Energy bounds for the spin-1 XXZ chain with Thue–Morse bonds

An infinite chain has spins Sₙ of length 1 (ħ = 1). A bond of type A adds SˣₙSˣₙ₊₁ + SʸₙSʸₙ₊₁ + 2 SᶻₙSᶻₙ₊₁ to H, and one of type B adds −(SˣₙSˣₙ₊₁ + SʸₙSʸₙ₊₁) − 2 SᶻₙSᶻₙ₊₁. The letters are those of the infinite word that A → AB, B → BA generates. Bound the ground-state energy per site, e.

Bounds are rounded outwards (lower ones down, upper ones up). Gaps come from the printed bounds.

The word begins ABBABAABBAABABBABAABABBA. The letter counts transform by [[1, 1], [1, 1]], with leading eigenvalue 2, so A and B have frequencies 1/2 and 1/2. Counting longer words in the substituted ones gives theirs likewise. Share each term equally among the windows of three spins that hold it. H is the sum of the windows' operators, so e is at least the mean of their lowest levels.

bonds | frequency | operator | lowest level
AA | 1/6 | 0.5 (Sˣ₁Sˣ₂ + Sʸ₁Sʸ₂) + Sᶻ₁Sᶻ₂ + 0.5 (Sˣ₂Sˣ₃ + Sʸ₂Sʸ₃) + Sᶻ₂Sᶻ₃ | −2.2594
AB | 1/3 | 0.5 (Sˣ₁Sˣ₂ + Sʸ₁Sʸ₂) + Sᶻ₁Sᶻ₂ − 0.5 (Sˣ₂Sˣ₃ + Sʸ₂Sʸ₃) − Sᶻ₂Sᶻ₃ | −2.1337
BA | 1/3 | −0.5 (Sˣ₁Sˣ₂ + Sʸ₁Sʸ₂) − Sᶻ₁Sᶻ₂ + 0.5 (Sˣ₂Sˣ₃ + Sʸ₂Sʸ₃) + Sᶻ₂Sᶻ₃ | −2.1337
BB | 1/6 | −0.5 (Sˣ₁Sˣ₂ + Sʸ₁Sʸ₂) − Sᶻ₁Sᶻ₂ − 0.5 (Sˣ₂Sˣ₃ + Sʸ₂Sʸ₃) − Sᶻ₂Sᶻ₃ | −2

So e ≥ −2.1324.

On four spins equal shares give −2.1200. Shares may depend on the word, if they still add up along the chain. These optimized and rounded ones do better:

bonds | frequency | operator | lowest level
AAB | 1/6 | 0.35 (Sˣ₁Sˣ₂ + Sʸ₁Sʸ₂) + 0.95 Sᶻ₁Sᶻ₂ + 0.35 (Sˣ₂Sˣ₃ + Sʸ₂Sʸ₃) + Sᶻ₂Sᶻ₃ − 0.35 (Sˣ₃Sˣ₄ + Sʸ₃Sʸ₄) − 0.2 Sᶻ₃Sᶻ₄ | −2.2739
ABA | 1/6 | 0.3 (Sˣ₁Sˣ₂ + Sʸ₁Sʸ₂) + 0.05 Sᶻ₁Sᶻ₂ − 0.3 (Sˣ₂Sˣ₃ + Sʸ₂Sʸ₃) − 1.6 Sᶻ₂Sᶻ₃ + 0.3 (Sˣ₃Sˣ₄ + Sʸ₃Sʸ₄) + 0.05 Sᶻ₃Sᶻ₄ | −1.8240
ABB | 1/6 | 0.3 (Sˣ₁Sˣ₂ + Sʸ₁Sʸ₂) + 0.05 Sᶻ₁Sᶻ₂ − 0.4 (Sˣ₂Sˣ₃ + Sʸ₂Sʸ₃) − 1.75 Sᶻ₂Sᶻ₃ − 0.25 (Sˣ₃Sˣ₄ + Sʸ₃Sʸ₄) − 0.05 Sᶻ₃Sᶻ₄ | −1.9033
BAA | 1/6 | −0.35 (Sˣ₁Sˣ₂ + Sʸ₁Sʸ₂) − 0.2 Sᶻ₁Sᶻ₂ + 0.35 (Sˣ₂Sˣ₃ + Sʸ₂Sʸ₃) + Sᶻ₂Sᶻ₃ + 0.35 (Sˣ₃Sˣ₄ + Sʸ₃Sʸ₄) + 0.95 Sᶻ₃Sᶻ₄ | −2.2739
BAB | 1/6 | −0.35 (Sˣ₁Sˣ₂ + Sʸ₁Sʸ₂) − 0.2 Sᶻ₁Sᶻ₂ + 0.4 (Sˣ₂Sˣ₃ + Sʸ₂Sʸ₃) + 1.9 Sᶻ₂Sᶻ₃ − 0.35 (Sˣ₃Sˣ₄ + Sʸ₃Sʸ₄) − 0.2 Sᶻ₃Sᶻ₄ | −2.3818
BBA | 1/6 | −0.25 (Sˣ₁Sˣ₂ + Sʸ₁Sʸ₂) − 0.05 Sᶻ₁Sᶻ₂ − 0.4 (Sˣ₂Sˣ₃ + Sʸ₂Sʸ₃) − 1.75 Sᶻ₂Sᶻ₃ + 0.3 (Sˣ₃Sˣ₄ + Sʸ₃Sʸ₄) + 0.05 Sᶻ₃Sᶻ₄ | −1.9033

So e ≥ −2.0934.

From above, cut the chain into blocks in symmetrized ground states, so that cut bonds average to zero. For example, open blocks have ground energies −2.732 for A, −2.000 for B, −6.428 for AAB, −6.604 for ABA, −6.261 for ABB and −6.176 for BAB. Optimized cuts give e ≤ −1.183 for blocks of up to 2 spins, −1.593 for 4, −1.763 for 6, −1.836 for 8 and −1.891 for 10. With up to six, the main blocks are ABBAA (18% of the spins), AABAB (17%) and BABAA (16%). After 10 substitutions A and B become blocks of 1024 and 1024 spins that tile the chain with the frequencies of A and B. On them, matrix-product states of bond dimension 16 have energies of at most −2134.25 and −2134.42, so the mean energy over the mean length gives e ≤ −2.0843.

In the optimized lower bounds below, each window may pass to the next any operator on their common spins, which can beat the shares printed above. A gap is the distance to −2.0843, as a fraction of |e| ≈ 2.0843.

spins | words | equal shares | gap | optimized | gap | time
3 | 4 | −2.1324 | 2.3% | −2.108 | 1.1% | 0.3 s
4 | 6 | −2.1200 | 1.7% | −2.0914 | 0.34% | 1 s
5 | 10 | −2.109 | 1.2% | −2.0867 | 0.12% | 18 s

Hence −2.0867 ≤ e ≤ −2.0843. The lower bound comes from the optimized windows of five spins in this table, by a separate certificate that is not printed.